Proving Temple's hypothesis for ¹Σ⁺, ³Σ⁺ and ³Π in CH₃⁷⁺ (line with spacings R, 2R and R, R = 1 bohr)

Two electrons move in the continuum around fixed nuclei: H(1), C, H(2) and H(3) lie on a line in that order, with spacings R, 2R and R, where R = 1. In atomic units Ĥ = h₁ + h₂ + 1/r₁₂, with h = −∇²/2 − 1/r_H(1) − 6/r_C − 1/r_H(2) − 1/r_H(3). Energies omit the nuclear repulsion, 1/1 + 6/1 + 6/2 + 1/3 + 6/3 + 1/4 ≈ 12.583. The point group is C∞v, of whose rotations about the z axis only multiples of 45° are used to sort the states. In each of the sectors ¹Σ⁺ (totally symmetric), ³Σ⁺ and ³Π (transforming like x), the levels are E₀ ≤ E₁ ≤ …, with each multiplet counted once. How much repulsion must a bound on E₁ keep for Temple's inequality to bound E₀?

Bounds are rounded outwards (lower ones and ρ down, upper ones up). Gaps and widths come from the printed numbers, and the gaps are rounded up.

For a normalized ψ of K symmetrized correlated Gaussians, λ = ⟨Ĥ⟩ is an upper bound and r = (Ĥ − λ)ψ is the residual. If λ < ρ ≤ E₁, then (Ĥ − E₀)(Ĥ − ρ) ≥ 0, which gives Temple's E₀ ≥ λ − ‖r‖²/(ρ − λ). Even with half its kinetic energy, h is certified to stay above −42. So with T the electrons' kinetic energy and any s > 0, Ĥ + c ≥ (T + s)/2 for c = 84 + s/2. Dividing the product by Ĥ + c discounts the residual's short wavelengths, and gives the weighted bound E₀ ≥ λ − μ(ρ + c)/(ρ − λ) for a certified μ ≥ 2⟨r|(T + s)⁻¹|r⟩. Both norms are rounded up far enough to cover the rounding of λ.

The states of h below −2.42 are counted by the eigenvalues above 1 of its Birman–Schwinger kernel. Expanding that in 1540 Sturmians, with a bound on the rest, shows that eigenvalue number 19 is at most 0.962, so there are only 18: 8×σ + 4×π + δ. Gaussian orbitals |i⟩ approximate those, and 7×σ + 3×π + δ more, marked °, allow for correlation. Bounds on their residuals prove h ≥ Σ eᵢ|i⟩⟨i| − 2.42(1 − P), where P projects on all 33. These are the main ones used below, with their radius about the centre of charge, their mean inverse distance from each kind of centre (which shows where they sit) and their e:

orbital | √⟨r²⟩ | ⟨1/r_H(1)⟩ | ⟨1/r_C⟩ | ⟨1/r_H(2)⟩ | ⟨1/r_H(3)⟩ | e
1σ | 0.532 | 1.00 | 6.00 | 0.50 | 0.33 | −19.840
2σ | 1.23 | 1.67 | 1.51 | 0.41 | 0.29 | −6.729
3σ | 0.937 | 0.65 | 1.50 | 0.66 | 0.40 | −6.173
1π | 0.990 | 0.87 | 1.55 | 0.48 | 0.33 | −6.165
4σ | 1.8 | 0.43 | 0.64 | 1.41 | 0.88 | −4.317
5σ | 1.8 | 1.10 | 0.86 | 0.46 | 0.36 | −3.640
2π | 1.6 | 0.64 | 0.73 | 0.58 | 0.40 | −3.554
6σ | 2.3 | 0.72 | 0.75 | 0.38 | 0.33 | −3.256
3π | 2.1 | 0.62 | 0.76 | 0.39 | 0.29 | −3.230
7σ | 2.3 | 0.38 | 0.63 | 0.71 | 0.93 | −2.993
4π | 2.4 | 0.44 | 0.49 | 0.60 | 0.53 | −2.516
9σ° | 1.8 | 1.07 | 1.13 | 0.66 | 0.35 | −1.635
5π° | 1.8 | 0.70 | 1.14 | 0.42 | 0.30 | −1.556
10σ° | 1.8 | 1.14 | 1.23 | 0.58 | 0.33 | −1.376
11σ° | 1.5 | 1.36 | 1.24 | 0.52 | 0.42 | −1.153
6π° | 1.2 | 0.95 | 1.71 | 0.48 | 0.33 | −0.897

Without repulsion a configuration has its bare energy, the sum of its e. A state with an electron outside P is only known to lie above −19.840 − 2.42 = −22.260, a ceiling on every bound from these orbitals. Bazley's projection restores part of the repulsion: by Cauchy–Schwarz, 1/r₁₂ is at least the operator that is (Q r₁₂ Q)⁻¹ on a set Q of configurations and 0 elsewhere, so that replacement lowers every level. A bound is set either by an eigenvalue of the matrix inside Q or by something left outside. Q starts from the lowest two configurations. Each later step adds the lowest one outside if that holds the bound down, and otherwise the one that gains most at that step. The first few give a certificate: with their bare energies D on a diagonal and a rounded matrix M ≥ Q r₁₂ Q, completing squares in D + M⁻¹ − x leaves as many negative ones as there are eigenvalues below x. That is done with the exact M⁻¹ and shown rounded, without terms under 0.0005, and rounding M and x can leave it a little below the table's row for the same configurations. The conclusions use each table's last row, and not these short certificates. Each table also shows how far below λ the two bounds on E₀ fall with that ρ, rounded up.

¹Σ⁺ has 15·16/2 (σ⊗σ) + 7·8/2 (π⊗π) + 2·3/2 (δ⊗δ) = 151 configurations. With K = 128 (17 s), λ = −36.0754376, ‖r‖² = 5.83, s = 20, c = 94 and μ = 2.75×10⁻⁶.

added to Q | its bare energy | ρ set by | ρ | ρ − λ | Temple gap | weighted gap
nothing |  | 1σ 2σ | −26.569 | 9.5064376 | 0.614 | 0.0000196
(1σ)² | −19.840 − 19.840 = −39.680 | 1σ 2σ | −26.569 | 9.5064376 | 0.614 | 0.0000196
1σ 2σ | −19.840 − 6.729 = −26.569 | 1σ 3σ | −26.013 | 10.0624376 | 0.580 | 0.0000186
1σ 3σ | −19.840 − 6.173 = −26.013 | Q's matrix | −25.411 | 10.6644376 | 0.547 | 0.0000177
1σ 6σ | −19.840 − 3.256 = −23.096 | Q's matrix | −25.378 | 10.6974376 | 0.545 | 0.0000177
1σ 10σ° | −19.840 − 1.376 = −21.216 | Q's matrix | −25.352 | 10.7234376 | 0.544 | 0.0000177
1σ 9σ° | −19.840 − 1.635 = −21.475 | Q's matrix | −25.329 | 10.7464376 | 0.543 | 0.0000176
all 151 |  | Q's matrix | −25.191 | 10.8844376 | 0.536 | 0.0000174

Dropping the repulsion already gives ρ > λ. For the first three, with x = −25.412:

rows of M | rows of M⁻¹, to four decimals | diagonal of D + M⁻¹ − x
0.366  −0.055  −0.092 | 2.8200  0.1623  0.2522 | −11.4480
−0.055  0.872  0.054 | 0.1623  1.1600  −0.0480 | 0.0030
−0.092  0.054  0.994 | 0.2522  −0.0480  1.0320 | 0.4310

The quadratic form is about −11.448(v₁ − 0.014v₂ − 0.022v₃)² + 0.437(v₃ − 0.102v₂)² + 0.0008v₂². Outside Q nothing is below 1σ 4σ at −24.157, so E₁ ≥ −25.412, against the table's −25.411.

³Σ⁺ has 15·14/2 (σ⊗σ) + 7·6/2 (π⊗π) + 2·1/2 (δ⊗δ) = 127 configurations. With K = 256 (54 s), λ = −25.31658, ‖r‖² = 5.63, s = 20, c = 94 and μ = 1.06×10⁻⁵.

added to Q | its bare energy | ρ set by | ρ | ρ − λ | Temple gap | weighted gap
nothing |  | 1σ 3σ | −26.013 | −0.69642 | no bound | no bound
1σ 2σ | −19.840 − 6.729 = −26.569 | Q's matrix | −25.471 | −0.15442 | no bound | no bound
1σ 3σ | −19.840 − 6.173 = −26.013 | Q's matrix | −25.021 | 0.29558 | 19.1 | 0.00248
1σ 4σ | −19.840 − 4.317 = −24.157 | Q's matrix | −25.004 | 0.31258 | 18.1 | 0.00234
1σ 7σ | −19.840 − 2.993 = −22.833 | Q's matrix | −24.988 | 0.32858 | 17.2 | 0.00223
1σ 11σ° | −19.840 − 1.153 = −20.993 | Q's matrix | −24.968 | 0.34858 | 16.2 | 0.00210
1σ 10σ° | −19.840 − 1.376 = −21.216 | Q's matrix | −24.961 | 0.35558 | 15.9 | 0.00206
all 127 |  | Q's matrix | −24.895 | 0.42158 | 13.4 | 0.00174

In this order it takes two configurations to lift ρ above λ. For the first three, with x = −25.006:

rows of M | rows of M⁻¹, to four decimals | diagonal of D + M⁻¹ − x
0.911  −0.042  −0.068 | 1.1034  0.0550  0.0431 | −0.4596
−0.042  1.015  −0.220 | 0.0550  1.0118  0.1120 | 0.0048
−0.068  −0.220  2.021 | 0.0431  0.1120  0.5084 | 1.3574

The quadratic form is about 1.357(v₃ + 0.032v₁ + 0.082v₂)² − 0.461(v₁ − 0.112v₂)² + 0.0013v₂². Outside Q nothing is below 1σ 5σ at −23.480, so E₁ ≥ −25.006, against the table's −25.004.

³Π has 15·7 (σ⊗π) + 7·2 (π⊗δ) = 119 configurations. With K = 128 (28 s), λ = −24.67600, ‖r‖² = 6.03, s = 20, c = 94 and μ = 4.16×10⁻⁵. This ψ also reaches ³Φ, which Bazley's bound puts above −22.260.

added to Q | its bare energy | ρ set by | ρ | ρ − λ | Temple gap | weighted gap
nothing |  | 1σ 2π | −23.394 | 1.28200 | 4.71 | 0.00230
1σ 1π | −19.840 − 6.165 = −26.005 | 1σ 2π | −23.394 | 1.28200 | 4.71 | 0.00230
1σ 2π | −19.840 − 3.554 = −23.394 | 1σ 3π | −23.070 | 1.60600 | 3.76 | 0.00184
1σ 3π | −19.840 − 3.230 = −23.070 | Q's matrix | −22.774 | 1.90200 | 3.18 | 0.00156
1σ 6π° | −19.840 − 0.897 = −20.737 | Q's matrix | −22.755 | 1.92100 | 3.14 | 0.00155
1σ 4π | −19.840 − 2.516 = −22.356 | Q's matrix | −22.743 | 1.93300 | 3.12 | 0.00154
1σ 5π° | −19.840 − 1.556 = −21.396 | Q's matrix | −22.735 | 1.94100 | 3.11 | 0.00153
all 119 |  | Q's matrix | −22.728 | 1.94800 | 3.10 | 0.00153

Dropping the repulsion already gives ρ > λ. For the first three, with x = −22.775:

rows of M | rows of M⁻¹, to four decimals | diagonal of D + M⁻¹ − x
0.869  −0.062  −0.258 | 1.2024  0.0322  0.1663 | −2.0276
−0.062  1.612  0.136 | 0.0322  0.6251  −0.0417 | 0.0061
−0.258  0.136  1.839 | 0.1663  −0.0417  0.5702 | 0.2752

The quadratic form is about −2.028(v₁ − 0.016v₂ − 0.082v₃)² + 0.289(v₃ − 0.135v₂)² + 0.0013v₂². Outside Q nothing is below 1σ 4π at −22.356, so E₁ ≥ −22.775, against the table's −22.774.

Below, E₀ is enclosed by λ and the smallest gap. Separate Ritz calculations bound E₁ from above. The width of E₀'s enclosure is given relative to the ionization energy (the ion's ground energy, from a separate trial function, less this level's upper bound: −19.834 + 36.075 = 16.241 for ¹Σ⁺, −19.834 + 25.316 = 5.482 for ³Σ⁺, −19.834 + 24.676 = 4.842 for ³Π).

sector | leading configurations of E₀ → E₁ (uncertified) | E₀ | width | E₁ | E₁ − E₀
¹Σ⁺ | (1σ)² (99%) → 1σ 2σ (96%) | [−36.0754550, −36.0754376] | 0.00011% | [−25.191, −25.147] | [10.884, 10.929]
³Σ⁺ | 1σ 2σ (96%) → 1σ 3σ (95%) | [−25.31832, −25.31658] | 0.032% | [−24.895, −24.879] | [0.421, 0.440]
³Π | 1σ 1π (98%) → 1σ 2π (96%) | [−24.67753, −24.67600] | 0.032% | [−22.728, −22.688] | [1.948, 1.990]

The second Ritz value of ψ's Gaussians, −24.992 in ¹Σ⁺ and −22.649 in ³Π, is above E₁ and would be a false ρ. The lowest triplet is ³Σ⁺, as the same methods give ³Π ≥ −24.67753, ³Δ ≥ −22.461 and at least −22.260 in every other sector.